Bounds on the lowest ²Eu and ⁴A₂g levels of He₄⁵⁺ (square, R = 2 bohr)

Three electrons move in the continuum around fixed nuclei: He(1), He(2), He(3) and He(4) go round a square of side R, where R = 2. In atomic units Ĥ = h₁ + h₂ + h₃ + 1/r₁₂ + 1/r₁₃ + 1/r₂₃, with h = −∇²/2 − 2/r_He(1) − 2/r_He(2) − 2/r_He(3) − 2/r_He(4). Energies omit the nuclear repulsion, 4·4/2 + 2·4/2.8284 ≈ 10.828. The point group is D4h, with He(1) at (1.41, 0, 0), He(2) at (0, 1.41, 0), He(3) at (−1.41, 0, 0) and He(4) at (0, −1.41, 0). In each of the sectors ²Eu (transforming like x) and ⁴A₂g (transforming like xy(x² − y²)), the levels are E₀ ≤ E₁ ≤ …, with each multiplet counted once. Enclose E₀.

Bounds are rounded outwards (lower ones and ρ down, upper ones up). Percentage gaps come from the printed numbers.

The simplest bound unites the centres. With the hydrogen-like g_A = −∇²/2 − 8/r_A, h = (1/4)g_He(1) + (1/4)g_He(2) + (1/4)g_He(3) + (1/4)g_He(4), so dropping the repulsion and filling each g's shells gives at least −72 for doublets (1s² 2s) and −48 for quartets (1s 2s 2p). The states of h below −1.36 are counted by the eigenvalues above 1 of its Birman–Schwinger kernel. Expanding that in 2024 Sturmians, with a bound on the rest, shows that eigenvalue number 33 is at most 0.976, so there are only 32: 6×a₁g + 6×eu + 2×b₁g + 3×a₂u + 2×b₂g + 2×eg + b₂u + b₁u + a₂g. Gaussian orbitals |i⟩ approximate those, and eg + 2×eu + a₁g more allow for correlation. Bounds on their residuals prove h ≥ Σ eᵢ|i⟩⟨i| − 1.36(1 − P), where P projects on all 39. These are the main ones used below, with their radius about the centre of charge and their e:

orbital | √⟨r²⟩ | e
1a₁g | 1.38 | −5.160
1eu | 1.54 | −4.686
1b₁g | 1.63 | −4.287
1a₂u | 1.71 | −3.206
2a₁g | 1.7 | −3.071
1b₂g | 2.0 | −2.862
2eu | 2.3 | −2.395

Without repulsion a configuration has its bare energy, the sum of its e. Bazley's projection restores part of the repulsion: by Cauchy–Schwarz, 1/r₁₂ is at least the operator that is (Q r₁₂ Q)⁻¹ on a set Q of orbital pairs and 0 elsewhere. One use of it is to split Ĥ into pairs, as half the sum of hᵢ + hⱼ + 2/rᵢⱼ. Each term is then above −8.953 (³Eu) as a triplet and −9.190 (¹A₁g) as a singlet. That gives (3/4)(−8.953 − 9.190) ≥ −13.608 for doublets, which have on average 3/2 pairs of each kind, and (3/2)(−8.953) ≥ −13.430 for quartets, whose three pairs are all triplets. With the three projected repulsions kept together, a state with an electron outside P is only known to lie above the other two electrons' bound plus that electron's −1.36. That is a ceiling on the bounds, at −9.707 − 1.36 = −11.067 for doublets and −9.389 − 1.36 = −10.749 for quartets. With all pairs in Q, the sectors with the lowest bounds are:

sector | lowest configuration | bare | configurations | E₀ ≥
²Eu | (1a₁g)² 1eu | −5.160 − 5.160 − 4.686 = −15.006 | 2680 | −13.328
²B₁g | (1a₁g)² 1b₁g | −5.160 − 5.160 − 4.287 = −14.607 | 1328 | −13.054
²B₂g | 1a₁g (1eu)² | −5.160 − 4.686 − 4.686 = −14.532 | 1328 | −12.997
²A₁g | 1a₁g (1eu)² | −5.160 − 4.686 − 4.686 = −14.532 | 1402 | −12.798
²A₂g | 1a₁g (1eu)² | −5.160 − 4.686 − 4.686 = −14.532 | 1278 | −12.723
⁴A₂g | 1a₁g (1eu)² | −5.160 − 4.686 − 4.686 = −14.532 | 642 | −13.111
⁴Eu | 1a₁g 1eu 1b₁g | −5.160 − 4.686 − 4.287 = −14.133 | 1188 | −12.731
⁴B₂g | (1eu)² 1b₁g | −4.686 − 4.686 − 4.287 = −13.659 | 604 | −12.292
⁴Eg | 1a₁g 1eu 1a₂u | −5.160 − 4.686 − 3.206 = −13.052 | 1078 | −11.616
⁴B₂u | 1a₁g 1b₁g 1a₂u | −5.160 − 4.287 − 3.206 = −12.653 | 539 | −11.218

The next bare energies in ²Eu are 1a₁g 1eu 1b₁g at −14.133, (1eu)³ at −14.058 and 1eu (1b₁g)² at −13.260. The next bare energies in ⁴A₂g are (1eu)² 2a₁g at −12.443, 1a₁g 1b₁g 1b₂g at −12.309 and 1a₁g 1eu 2eu at −12.241. With Q limited to pairs of the lowest orbitals (18 s in all), the ceiling and the first two levels' bounds are:

orbitals | ²Eu ceiling | E₀ ≥ | E₁ ≥ | ⁴A₂g ceiling | E₀ ≥ | E₁ ≥
3 | −11.098 | −13.705 | −13.458 | −10.808 | −13.196 | −12.311
4 | −11.095 | −13.401 | −12.667 | −10.772 | −13.179 | −11.967
5 | −11.093 | −13.399 | −12.667 | −10.772 | −13.179 | −11.967
7 | −11.080 | −13.371 | −12.641 | −10.759 | −13.147 | −11.795
12 | −11.076 | −13.361 | −12.630 | −10.757 | −13.141 | −11.665
17 | −11.073 | −13.348 | −12.610 | −10.754 | −13.128 | −11.170
32 | −11.070 | −13.338 | −12.598 | −10.751 | −13.119 | −11.023
36 | −11.069 | −13.332 | −12.591 | −10.749 | −13.113 | −11.017
39 | −11.067 | −13.328 | −12.587 | −10.749 | −13.111 | −11.013

For a normalized ψ of K symmetrized correlated Gaussians, λ = ⟨Ĥ⟩ is an upper bound and r = (Ĥ − λ)ψ is the residual. If λ < ρ ≤ E₁, then (Ĥ − E₀)(Ĥ − ρ) ≥ 0, which gives Temple's E₀ ≥ λ − ‖r‖²/(ρ − λ). Even with half its kinetic energy, h is certified to stay above −8.4. So with T the electrons' kinetic energy and any s > 0, Ĥ + c ≥ (T + s)/2 for c = 25.2 + s/2. Dividing the product by Ĥ + c discounts the residual's short wavelengths, and gives the weighted bound E₀ ≥ λ − μ(ρ + c)/(ρ − λ) for a certified μ ≥ 2⟨r|(T + s)⁻¹|r⟩. Both norms are rounded up far enough to cover the rounding of λ.

²Eu has ρ = −12.587, s = 5 and c = 27.7:

K | λ | ‖r‖² | μ | Temple's bound | weighted bound | seconds
2 | −12.758 | 11.8 | 0.637 | −81.8 | −69.057 | 0.1
4 | −13.037 | 10.9 | 0.306 | −37.3 | −23.314 | 0.2
8 | −13.174 | 8.70 | 0.159 | −28.0 | −17.268 | 0.5
16 | −13.238 | 6.61 | 0.0736 | −23.4 | −14.947 | 1.4
32 | −13.270 | 4.42 | 0.0279 | −19.75 | −13.888 | 4.7
64 | −13.282 | 2.74 | 0.00924 | −17.23 | −13.483 | 19
128 | −13.2856 | 1.40 | 0.00229 | −15.29 | −13.3352 | 75

In the last row ρ − λ = 0.6986, so the weighted bound subtracts 0.00229·15.113/0.6986 ≤ 0.0496.

⁴A₂g has ρ = −11.013, s = 5 and c = 27.7:

K | λ | ‖r‖² | μ | Temple's bound | weighted bound | seconds
2 | −12.894 | 11.2 | 0.254 | −18.85 | −15.148 | 0.1
4 | −13.037 | 8.24 | 0.0905 | −17.11 | −13.784 | 0.3
8 | −13.071 | 5.34 | 0.0303 | −15.67 | −13.317 | 0.9
16 | −13.0843 | 3.35 | 0.00971 | −14.71 | −13.1626 | 2.8
32 | −13.0886 | 1.56 | 0.00229 | −13.841 | −13.1071 | 9.5
64 | −13.08952 | 0.940 | 0.000508 | −13.543 | −13.09361 | 43
128 | −13.089720 | 0.384 | 9.76×10⁻⁵ | −13.275 | −13.090505 | 170

In the last row ρ − λ = 2.076720, so the weighted bound subtracts 9.76×10⁻⁵·16.687/2.076720 ≤ 0.000785.

Here are the lower bounds together. In brackets is each one's gap to the best upper bound, relative to the ionization energy (the ion's ground energy, from a separate trial function, less this level's upper bound: −9.691 + 13.285 = 3.594 for ²Eu) and the mean electron repulsion (1.401 for ⁴A₂g).

method | ²Eu | ⁴A₂g
united centres | −72 (1634%) | −48 (2492%)
bare | −15.006 (48%) | −14.532 (103%)
pairs | −13.608 (9.0%) | −13.430 (24%)
Bazley, 39 orbitals | −13.328 (1.2%) | −13.111 (1.5%)
Temple | −15.29 (56%) | −13.275 (13%)
weighted | −13.3352 (1.4%) | −13.090505 (0.056%)
E₀ ∈ | [−13.328, −13.2856] | [−13.090505, −13.089720]

⁴A₂g − ²Eu is in [0.195095, 0.238280], and the first row whose bound on ⁴A₂g proves that order is "Bazley, 39 orbitals". Adding at least 10.828 for the centres puts ²Eu above −2.500, at least 3.500 above separated ground-state He⁺ + He⁺ + He⁺ + He²⁺ (−2 − 2 − 2 = −6). Adding at least 10.828 for the centres puts ⁴A₂g above −2.263, at least 3.737 above separated ground-state He⁺ + He⁺ + He⁺ + He²⁺. The lowest doublet is ²Eu, as the same methods give ²B₁g ≥ −13.054, ²B₂g ≥ −12.997, ²A₁g ≥ −12.798 and at least −12.723 in every other sector. The lowest quartet is ⁴A₂g, as the same methods give ⁴Eu ≥ −12.731, ⁴B₂g ≥ −12.292, ⁴Eg ≥ −11.616 and at least −11.218 in every other sector. The last trial functions have these means, which are not bounds (Σ runs over the electrons or their pairs, and equivalent centres are averaged):

state | kinetic energy | r₁₂ | Σ1/rᵢⱼ | Σ1/r_He(1)
²Eu | 5.176 | 2.24 | 1.569 | 2.504
⁴A₂g | 5.898 | 2.35 | 1.401 | 2.549